# A lower bound from sets of anticommuting Pauli strings: one N–O π bond and one lone pair of NO⁺ at 1.20 Å

NO⁺, with its nuclei 1.20 Å apart along z. We keep 4 electrons in 3 localized RHF/cc-pVDZ orbitals, and freeze the other 10. Filled in the mean field: 1 = sp(O), 2 = π(N–O). Empty: 3 = π*(N–O).

H = Σ h_pq E_pq + ½ Σ (pq|rs) (E_pq E_rs − δ_qr E_ps), where E_pq = a†_p↑ a_q↑ + a†_p↓ a_q↓. It is defined by these rounded integrals, in units of 10 millihartree, with h_pq = h_qp and (pq|rs) = (qp|rs) = (rs|pq). Any others are zero.
h11 = −353, h22 = −286, h33 = −226, h23 = 45
(11|11) = 92, (11|22) = 62, (11|33) = 51, (22|22) = 63, (22|33) = 57, (33|33) = 62
(12|12) = 8, (13|13) = 6, (23|23) = 18
(11|23) = −22, (22|23) = −8, (33|23) = 4
(12|13) = −6

Proved bounds are rounded outwards, and the gaps between them come from the printed numbers. Means, estimates and other approximate numbers below are rounded one at a time, so a list of them can miss its exact total in the last digit, and one that shows as zero may just be small. The bounds and gains that are used to compare choices come from unrounded coefficients, so a proof with rounded ones can differ from them. Choices that are combined are tuned again together, so their gains do not simply add.

The aim is to bound the lowest energy E with two up and two down electrons from below, mainly by using which terms of H anticommute.

## Pauli strings

Give each spin orbital a qubit, and write a string as its 3 up qubits, a dot and its 3 down qubits. The Jordan–Wigner mapping turns an occupation into (1 − Z)/2, and a hop a†_p a_q + a†_q a_p into (XZ…ZX + YZ…ZY)/2, running from p to q. With fixed numbers of up and down electrons, exchanging X and Y in a half that has an even number of each, as all of ours do, leaves a string's mean unchanged, and so does exchanging the two halves, in a ground state that is even or odd under reversing all spins. So we may add up the coefficients of such equivalent strings, and later use whichever of them is convenient. Then E is the mean, in that ground state, of
−656.75 + 201 ZII·III + 148.5 IZI·III + 99 IIZ·III + 27 ZZI·III + 22.5 ZIZ·III + 23 ZII·ZII + 31 ZII·IZI + 25.5 ZII·IIZ + 19.5 IZZ·III + 15.75 IZI·IZI + 28.5 IZI·IIZ + 15.5 IIZ·IIZ + 48 IXX·III + 16 ZXX·III + 22 IXX·ZII + 8 IXX·IZI − 4 IXX·IIZ + 8 XXI·XXI − 12 XXI·XZX + 6 XZX·XZX + 18 IXX·IXX

Each string P has P² = 1, so 1 ± P = (1 ± P)²/2 is a square. Bounding every string by itself gives E ≥ −656.75 − 798.75 = −1455.5.

## A trial state

H is small enough to diagonalize numerically, so we use the ground state and its energy to choose a short trial state, allowing up to nine configurations and 36 determinants in all. For an upper bound, mix these configurations, where |2↑↓⟩ means a†_1↑ a†_1↓ a†_2↑ a†_3↓ acting on the vacuum, and so on:
φ1 = |220⟩
φ2 = |202⟩
φ3 = |2↑↓⟩ − |2↓↑⟩
The determinant |220⟩ has the energy −2·353 − 2·286 + 92 + 63 + 4·62 − 2·8 = −891. By the Slater–Condon rules, the lower triangle of ⟨φi|H + 891|φj⟩ is
φ1: 0
φ2: 18, 79
φ3: −2, 22, 104
Take ψ = 50 φ1 − 12 φ2 + 3 φ3. Then ⟨ψ|H + 891|ψ⟩ = −11472 and ⟨ψ|ψ⟩ = 2662, so E ≤ −891 − 11472/2662 ≤ −895.30.

## Using the numbers of electrons

A term c P wastes |c| + c ⟨P⟩, which we work out, like the later slacks and sums of squares, from unrounded means. In ψ, the strings with only Z waste about 427.0, and the others waste 133.2. But the numbers of electrons are fixed, so
M↑ = 1 + ZII·III + IZI·III + IIZ·III
is zero. So we can add ½ (M B + B M) for any B, which is the product M B without the pairs of strings that anticommute. Each string in B adds its coefficient to all its products with a single Z, so it can reduce several of them at once. We can also subtract a product (1 ± P)(1 ± P′) of commuting strings, which is a square, and wastes little if one factor nearly vanishes in ψ. We let B have a constant, each single Z and each hop with a nonzero (pq|rr), and allow every product in which P and P′ are single Z, or are ZZ that share a Z. We expect good multiples to cancel the strings whose signs are wrong for ψ, and to leave large ones with the right sign, as the next step will need those. To find the multiples, we don't use ψ, but look ahead, and tune them for a high bound together with sets of anticommuting strings of any size, with a small penalty on the products. We keep those multiples throughout, though others may suit single strings or pairs better. With multiples that were tuned numerically, together with anticommuting sets, adding
M↑ (−93.5 − 15 ZII·III − 12 IZI·III − 7.5 IIZ·III − 15.75 III·ZII − 15.75 III·IZI − 9.75 III·IIZ − 16 IXX·III − 22 III·IXX)
and subtracting
7.25(1 + ZII·III)(1 + III·ZII) + 5.75(1 − IIZ·III)(1 − III·IIZ)
leaves the constant −797.75 and these strings.

| string | coefficient | mean in ψ |
| --- | --- | --- |
| ZII·III | 62.25 | −1.00 |
| IZI·III | 27.25 | −0.89 |
| IIZ·III | −0.25 | 0.89 |
| ZII·IZI | −0.5 | 0.89 |
| IZI·IIZ | 3 | −0.99 |
| IXX·III | 10 | 0.09 |
| IXX·IZI | −14 | −0.14 |
| IXX·IIZ | −26 | 0.14 |
| XXI·XXI | 8 | 0.00 |
| XXI·XZX | −12 | 0.00 |
| XZX·XZX | 6 | 0.00 |
| IXX·IXX | 18 | −0.44 |

The products waste about 1.2. Now the strings with only Z waste about 3.3 and the others 85.2, and bounding each by itself gives E ≥ −797.75 − 187.25 = −985.

## Pairs of anticommuting strings

Two strings anticommute when the number of places at which they have different letters, neither of them I, is odd. If all the strings in A = Σ c P anticommute with each other, their cross terms cancel and A² = Σ c². So for any r ≥ √(Σ c²), r + A ≥ (r + A)²/2r ≥ 0, and the whole set costs r in place of Σ |c|. We take r to be that root, rounded up. A small term x that joins a large term z then adds only about x²/2z. So we expect a string whose mean is small to do best with a partner that is large and already has the right sign. A large string can be divided among several sets, and it is best divided in proportion to the sizes of its partners.

Searching numerically through the 46 inequivalent pairs for the best bound, and then dropping any that add little, gives these.

| set | r | slack in ψ |
| --- | --- | --- |
| 8.4 IZI·III + 10 IXX·III | 13.06 | 6.48 |
| 18.85 IZI·III − 22.4 IXX·IIZ | 29.28 | 9.47 |
| 3 IZI·IIZ − 3.6 IIZ·IXX | 4.69 | 1.23 |
| 19.2 ZII·III + 8 XXI·XXI | 20.8 | 1.60 |
| 28.65 ZII·III − 12 XXI·XZX | 31.07 | 2.42 |
| 14.4 ZII·III + 6 XZX·YZY | 15.6 | 1.20 |
| −14 IXX·IZI + 18 IXX·IYY | 22.81 | 16.77 |

That leaves, outside any set,
−0.25 IIZ·III − 0.5 ZII·IZI
whose sizes add up to 0.75, with a slack of about 0.09 in ψ.
Hence E ≥ −797.75 − 13.06 − 29.28 − 4.69 − 20.8 − 31.07 − 15.6 − 22.81 − 0.75 = −935.81.

## Larger sets

The same square shows that the means of anticommuting strings obey the uncertainty relation Σ ⟨P⟩² ≤ 1. The bound above, with its best shares, would be reached if each string had the mean −c/r of its set, or ±1 outside any set. A larger set can help only if those means break the relation. Repeat the numerical search, with sets of any size. Its result includes four larger sets. The table has the three with the largest r, and for comparison four random sets, cut to their three largest strings. The last column is what each would add alone to the pairs' bound (computed, not proved).

| source | strings | means that reach the bound | their sum of squares | the same sum in ψ | gain |
| --- | --- | --- | --- | --- | --- |
| the search | ZII·III, XXI·XXI, XXI·XZX, XZX·YYI, XZX·YZY | −0.92, −0.39, 0.39, 0.39, −0.39 | 1.45 | 1.00 | 3.8 |
| the search | IZI·III, IXX·IIZ, YYI·XXI, XXI·XZX, IXX·IXX | −0.64, 0.77, −0.39, 0.39, −0.79 | 1.92 | 1.00 | 7.9 |
| the search | IZI·III, IXX·IZI, XXI·XXI, YYI·XZX, IXX·IYY | −0.64, 0.61, −0.39, 0.39, −0.79 | 1.71 | 1.00 | 6.0 |
| random | IXX·III, IZI·IXX, YYI·XXI | −0.77, 0.61, −0.39 | 1.11 | 0.03 | 0.1 |
| random | IXX·III, IIZ·IXX, YYI·YYI | −0.77, 0.77, −0.39 | 1.32 | 0.03 | 0.6 |
| random | IXX·IIZ, XZX·XXI, IXX·IXX | 0.77, 0.39, −0.79 | 1.36 | 0.22 | 0.9 |
| random | III·IXX, XXI·XZX, XZX·XZX | −0.77, 0.39, −0.39 | 0.88 | 0.01 | 0.0 |

In full, that search gives these sets.

| set | r | slack in ψ |
| --- | --- | --- |
| 3 IZI·IIZ + 10 IXX·III − 9.7 IIZ·IXX + 0.9 YYI·YYI + 1.1 XZX·YZY | 14.33 | 10.87 |
| 62.25 ZII·III + 4.1 XXI·XXI − 4.4 XXI·XZX − 4.4 XZX·YYI + 4.9 XZX·YZY | 62.89 | 0.64 |
| 14.65 IZI·III − 16.3 IXX·IIZ + 1.6 YYI·XXI − 1.7 XXI·XZX + 9.7 IXX·IXX | 24.09 | 4.54 |
| 12.6 IZI·III − 14 IXX·IZI + 1.4 XXI·XXI − 1.5 YYI·XZX + 8.3 IXX·IYY | 20.69 | 7.81 |

That leaves, outside any set,
−0.25 IIZ·III − 0.5 ZII·IZI
whose sizes add up to 0.75, with a slack of about 0.09 in ψ.
Hence E ≥ −797.75 − 14.33 − 62.89 − 24.09 − 20.69 − 0.75 = −920.5.

## Result

So −920.50 ≤ E ≤ −895.30 is proved for this Hamiltonian. The window is 25.20 wide (about 252 millihartree). Diagonalizing in floating point gives E ≈ −895.44, which isn't part of the proof.

# The same method for one empty orbital and two lone pairs of NO⁺ at 1.90 Å

NO⁺, with its nuclei 1.90 Å apart along z. We keep 4 electrons in 3 localized RHF/cc-pVDZ orbitals, and freeze the other 10. Filled in the mean field: 1 = s(O), 2 = p(O). Empty: 3 = p(N). Only the repulsion integrals that round to at least 20 millihartree in size are kept, and the mean field of the others is included in h.

H = Σ h_pq E_pq + ½ Σ (pq|rs) (E_pq E_rs − δ_qr E_ps), where E_pq = a†_p↑ a_q↑ + a†_p↓ a_q↓. It is defined by these rounded integrals, in units of 10 millihartree, with h_pq = h_qp and (pq|rs) = (qp|rs) = (rs|pq). Any others are zero.
h11 = −370, h22 = −295, h33 = −162, h23 = 33
(11|11) = 81, (11|22) = 75, (11|33) = 30, (22|22) = 75, (22|33) = 32, (33|33) = 69
(12|12) = 15, (23|23) = 5
(11|23) = −12, (22|23) = −12, (33|23) = 9
(12|13) = −4

The aim is to bound the lowest energy E with two up and two down electrons from below, mainly by using which terms of H anticommute.

## Pauli strings

Give each spin orbital a qubit, and write a string as its 3 up qubits, a dot and its 3 down qubits. With fixed numbers of up and down electrons, exchanging X and Y in a half that has an even number of each, as all of ours do, leaves a string's mean unchanged, and so does exchanging the two halves, in a ground state that is even or odd under reversing all spins. So we may add up the coefficients of such equivalent strings, and later use whichever of them is convenient. Then E is the mean, in that ground state, of
−643.75 + 232 ZII·III + 160.5 IZI·III + 68 IIZ·III + 30 ZZI·III + 15 ZIZ·III + 20.25 ZII·ZII + 37.5 ZII·IZI + 15 ZII·IIZ + 13.5 IZZ·III + 18.75 IZI·IZI + 16 IZI·IIZ + 17.25 IIZ·IIZ + 43 IXX·III + 8 ZXX·III + 12 IXX·ZII + 12 IXX·IZI − 9 IXX·IIZ + 15 XXI·XXI − 8 XXI·XZX + 5 IXX·IXX

Bounding every string by itself gives E ≥ −643.75 − 755.75 = −1399.5.

## A trial state

H is small enough to diagonalize numerically, so we use the ground state and its energy to choose a short trial state, allowing up to nine configurations and 36 determinants in all. For an upper bound, mix these configurations, where |220⟩ means a†_1↑ a†_1↓ a†_2↑ a†_2↓ acting on the vacuum, and so on:
φ1 = |220⟩
φ2 = |202⟩
The determinant |220⟩ has the energy −2·370 − 2·295 + 81 + 75 + 4·75 − 2·15 = −904. By the Slater–Condon rules, the lower triangle of ⟨φi|H + 904|φj⟩ is
φ1: 0
φ2: 5, 110
Take ψ = 20 φ1 − φ2. Then ⟨ψ|H + 904|ψ⟩ = −90 and ⟨ψ|ψ⟩ = 401, so E ≤ −904 − 90/401 ≤ −904.22.

## Using the numbers of electrons

A term c P wastes |c| + c ⟨P⟩, which we work out, like the later slacks and sums of squares, from unrounded means. In ψ, the strings with only Z waste about 383.8, and the others waste 111.5. But the numbers of electrons are fixed, so
M↑ = 1 + ZII·III + IZI·III + IIZ·III
is zero. So we can add ½ (M B + B M) for any B, which is the product M B without the pairs of strings that anticommute. With multiples that were tuned numerically, together with anticommuting sets, adding
M↑ (−119.25 − 15.75 ZII·III − 14.25 IZI·III + 0.75 IIZ·III − 20.25 III·ZII − 17.25 III·IZI + 5.25 III·IIZ − 8 IXX·III − 12 III·IXX)
and subtracting
1.5(1 + IZI·III)(1 + III·IZI) + 22.5(1 − IIZ·III)(1 − III·IIZ)
leaves the constant −816.25 and these strings.

| string | coefficient | mean in ψ |
| --- | --- | --- |
| ZII·III | 76.75 | −1.00 |
| IZI·III | 6.75 | −1.00 |
| IIZ·III | −0.25 | 1.00 |
| IZI·IIZ | 4 | −1.00 |
| IXX·III | 23 | 0.00 |
| IXX·IIZ | −21 | 0.00 |
| XXI·XXI | 15 | 0.00 |
| XXI·XZX | −8 | 0.00 |
| IXX·IXX | 5 | −0.10 |

The products waste about 0.2. Now the strings with only Z waste about 0.0 and the others 71.5, and bounding each by itself gives E ≥ −816.25 − 159.75 = −976.

## Pairs of anticommuting strings

Searching numerically through the 24 inequivalent pairs for the best bound, and then dropping any that add little, gives these.

| set | r | slack in ψ |
| --- | --- | --- |
| 6.75 IZI·III + 7.8 IXX·III | 10.32 | 3.60 |
| 4 IZI·IIZ − 3.5 IIZ·IXX | 5.32 | 1.32 |
| 15.2 IXX·III − 13.2 IIZ·IXX | 20.14 | 20.14 |
| 50.05 ZII·III + 15 XXI·XXI | 52.25 | 2.20 |
| 26.7 ZII·III − 8 XXI·XZX | 27.88 | 1.18 |
| −4.3 IXX·IIZ + 5 IXX·IXX | 6.6 | 6.10 |

That leaves, outside any set,
−0.25 IIZ·III
whose sizes add up to 0.25, with a slack of about 0.00 in ψ.
Hence E ≥ −816.25 − 10.32 − 5.32 − 20.14 − 52.25 − 27.88 − 6.6 − 0.25 = −939.01.

## Larger sets

Repeat the numerical search, with sets of any size. Its result includes three larger sets. The table has those, and for comparison four random sets, cut to their three largest strings. The last column is what each would add alone to the pairs' bound (computed, not proved).

| source | strings | means that reach the bound | their sum of squares | the same sum in ψ | gain |
| --- | --- | --- | --- | --- | --- |
| the search | ZII·III, XXI·XXI, XXI·XZX, XZX·YYI | −0.96, −0.29, 0.29, 0.29 | 1.16 | 1.00 | 1.7 |
| the search | IZI·IIZ, IXX·III, IIZ·IXX, YYI·YYI | −0.76, −0.76, 0.66, −0.29 | 1.65 | 1.00 | 3.4 |
| the search | IZI·III, IXX·IIZ, YYI·XXI, XXI·XZX, IXX·IXX | −0.66, 0.66, −0.29, 0.29, −0.76 | 1.59 | 1.00 | 2.0 |
| random | IIZ·III, IXX·III, XZX·XXI | 1.00, −0.76, 0.29 | 1.65 | 0.99 | 0.1 |
| random | IXX·III, IIZ·IXX, YYI·XZX | −0.76, 0.66, 0.29 | 1.08 | 0.00 | 0.7 |
| random | IXX·III, YYI·XXI, YYI·XZX | −0.76, −0.29, 0.29 | 0.74 | 0.00 | 0.0 |
| random | IXX·IIZ, XZX·XXI, IXX·IXX | 0.66, 0.29, −0.76 | 1.08 | 0.01 | 0.3 |

In full, that search gives these sets.

| set | r | slack in ψ |
| --- | --- | --- |
| 4 IZI·IIZ + 23 IXX·III − 15.4 IIZ·IXX + 3.7 YYI·YYI | 28.22 | 24.22 |
| 76.75 ZII·III + 10 XXI·XXI − 3.8 XXI·XZX − 3.7 XZX·YYI | 77.59 | 0.84 |
| 6.75 IZI·III − 5.6 IXX·IIZ + 1.3 YYI·XXI − 0.5 XXI·XZX + 5 IXX·IXX | 10.2 | 2.98 |

That leaves, outside any set,
−0.25 IIZ·III
whose sizes add up to 0.25, with a slack of about 0.00 in ψ.
Hence E ≥ −816.25 − 28.22 − 77.59 − 10.2 − 0.25 = −932.51.

## Result

So −932.51 ≤ E ≤ −904.22 is proved for this Hamiltonian. The window is 28.29 wide (about 283 millihartree). Diagonalizing in floating point gives E ≈ −904.23, which isn't part of the proof.

# The same method for one empty orbital and two lone pairs of NO⁺ at 2.25 Å

NO⁺, with its nuclei 2.25 Å apart along z. We keep 4 electrons in 3 localized RHF/cc-pVDZ orbitals, and freeze the other 10. Filled in the mean field: 1 = s(O), 2 = p(O). Empty: 3 = p(N).

H = Σ h_pq E_pq + ½ Σ (pq|rs) (E_pq E_rs − δ_qr E_ps), where E_pq = a†_p↑ a_q↑ + a†_p↓ a_q↓. It is defined by these rounded integrals, in units of 10 millihartree, with h_pq = h_qp and (pq|rs) = (qp|rs) = (rs|pq). Any others are zero.
h11 = −367, h22 = −296, h33 = −139, h23 = 20
(11|11) = 80, (11|22) = 77, (11|33) = 24, (22|22) = 78, (22|33) = 24, (33|33) = 72
(12|12) = 16, (23|23) = 2
(11|23) = −7, (22|23) = −8, (33|23) = 6
(12|13) = −2

The aim is to bound the lowest energy E with two up and two down electrons from below, mainly by using which terms of H anticommute.

## Pauli strings

Give each spin orbital a qubit, and write a string as its 3 up qubits, a dot and its 3 down qubits. With fixed numbers of up and down electrons, exchanging X and Y in a half that has an even number of each, as all of ours do, leaves a string's mean unchanged, and so does exchanging the two halves, in a ground state that is even or odd under reversing all spins. So we may add up the coefficients of such equivalent strings, and later use whichever of them is convenient. Then E is the mean, in that ground state, of
−628.5 + 234 ZII·III + 165 IZI·III + 56 IIZ·III + 30.5 ZZI·III + 12 ZIZ·III + 20 ZII·ZII + 38.5 ZII·IZI + 12 ZII·IIZ + 11 IZZ·III + 19.5 IZI·IZI + 12 IZI·IIZ + 18 IIZ·IIZ + 26 IXX·III + 5 ZXX·III + 7 IXX·ZII + 8 IXX·IZI − 6 IXX·IIZ + 16 XXI·XXI − 4 XXI·XZX + 2 IXX·IXX

Bounding every string by itself gives E ≥ −628.5 − 702.5 = −1331.

## A trial state

H is small enough to diagonalize numerically, so we use the ground state and its energy to choose a short trial state, allowing up to nine configurations and 36 determinants in all. For an upper bound, mix these configurations, where |220⟩ means a†_1↑ a†_1↓ a†_2↑ a†_2↓ acting on the vacuum, and so on:
φ1 = |220⟩
φ2 = |202⟩
The determinant |220⟩ has the energy −2·367 − 2·296 + 80 + 78 + 4·77 − 2·16 = −892. By the Slater–Condon rules, the lower triangle of ⟨φi|H + 892|φj⟩ is
φ1: 0
φ2: 2, 128
Take ψ = 50 φ1 − φ2. Then ⟨ψ|H + 892|ψ⟩ = −72 and ⟨ψ|ψ⟩ = 2501, so E ≤ −892 − 72/2501 ≤ −892.02.

## Using the numbers of electrons

A term c P wastes |c| + c ⟨P⟩, which we work out, like the later slacks and sums of squares, from unrounded means. In ψ, the strings with only Z waste about 365.1, and the others waste 73.9. But the numbers of electrons are fixed, so
M↑ = 1 + ZII·III + IZI·III + IIZ·III
is zero. So we can add ½ (M B + B M) for any B, which is the product M B without the pairs of strings that anticommute. With multiples that were tuned numerically, together with anticommuting sets, adding
M↑ (−123.25 − 15.75 ZII·III − 14.75 IZI·III + 3.75 IIZ·III − 20 III·ZII − 18.5 III·IZI + 8 III·IIZ − 5 IXX·III − 7 III·IXX)
and subtracting
(1 + IZI·III)(1 + III·IZI) + 3.5(1 + IZI·III)(1 − III·IIZ) + 26(1 − IIZ·III)(1 − III·IIZ)
leaves the constant −809 and these strings.

| string | coefficient | mean in ψ |
| --- | --- | --- |
| ZII·III | 75 | −1.00 |
| IZI·III | 3 | −1.00 |
| IZI·IIZ | 5 | −1.00 |
| IXX·III | 14 | 0.00 |
| IXX·IZI | 1 | 0.00 |
| IXX·IIZ | −13 | 0.00 |
| XXI·XXI | 16 | 0.00 |
| XXI·XZX | −4 | 0.00 |
| IXX·IXX | 2 | −0.04 |

The products waste about 0.0. Now the strings with only Z waste about 0.0 and the others 49.9, and bounding each by itself gives E ≥ −809 − 133 = −942.

## Pairs of anticommuting strings

Searching numerically through the 26 inequivalent pairs for the best bound, and then dropping any that add little, gives these.

| set | r | slack in ψ |
| --- | --- | --- |
| 5 IZI·IIZ + 5.3 IXX·III | 7.29 | 2.29 |
| 3 IZI·III − 2.8 IXX·IIZ | 4.11 | 1.11 |
| 8.7 IXX·III − 8.3 IIZ·IXX | 12.03 | 12.03 |
| 60 ZII·III + 16 XXI·XXI | 62.1 | 2.10 |
| 15 ZII·III − 4 XXI·XZX | 15.53 | 0.53 |
| −1.9 IXX·IIZ + 2 IXX·IXX | 2.76 | 2.68 |

That leaves, outside any set,
IXX·IZI
whose sizes add up to 1, with a slack of about 1.00 in ψ.
Hence E ≥ −809 − 7.29 − 4.11 − 12.03 − 62.1 − 15.53 − 2.76 − 1 = −913.82.

## Larger sets

Repeat the numerical search, with sets of any size. Its result includes three larger sets. The table has those, and for comparison four random sets, cut to their three largest strings. The last column is what each would add alone to the pairs' bound (computed, not proved).

| source | strings | means that reach the bound | their sum of squares | the same sum in ψ | gain |
| --- | --- | --- | --- | --- | --- |
| the search | ZII·III, XXI·XXI, XXI·XZX, XZX·YYI | −0.97, −0.26, 0.26, 0.26 | 1.13 | 1.00 | 0.9 |
| the search | IZI·IIZ, IXX·III, IIZ·IXX, YYI·YYI | −0.69, −0.73, 0.69, −0.26 | 1.54 | 1.00 | 2.9 |
| the search | IZI·III, IXX·IIZ, YYI·XXI, XXI·XZX, IXX·IXX | −0.73, 0.69, −0.26, 0.26, −0.73 | 1.66 | 1.00 | 1.3 |
| random | IZI·III, XXI·XXI, YYI·XZX | −0.73, −0.26, 0.26 | 0.66 | 1.00 | 0.0 |
| random | IZI·IIZ, IXX·III, YYI·XXI | −0.69, −0.73, −0.26 | 1.07 | 1.00 | 0.2 |
| random | IXX·III, IIZ·IXX, YYI·XZX | −0.73, 0.69, 0.26 | 1.07 | 0.00 | 0.4 |
| random | IXX·III, YYI·YZY, XZX·YYI | −0.73, 0.26, 0.26 | 0.66 | 0.00 | 0.0 |

In full, that search gives these sets.

| set | r | slack in ψ |
| --- | --- | --- |
| 5 IZI·IIZ + 14 IXX·III − 10.5 IIZ·IXX + 3 YYI·YYI | 18.45 | 13.45 |
| 75 ZII·III + 12.3 XXI·XXI − 1.9 XXI·XZX − 2 XZX·YYI | 76.06 | 1.06 |
| 3 IZI·III − 2.5 IXX·IIZ + 0.7 YYI·XXI − 0.1 XXI·XZX + 2 IXX·IXX | 4.45 | 1.37 |

That leaves, outside any set,
IXX·IZI
whose sizes add up to 1, with a slack of about 1.00 in ψ.
Hence E ≥ −809 − 18.45 − 76.06 − 4.45 − 1 = −908.96.

## Result

So −908.96 ≤ E ≤ −892.02 is proved for this Hamiltonian. The window is 16.94 wide (about 169 millihartree). Diagonalizing in floating point gives E ≈ −892.04, which isn't part of the proof.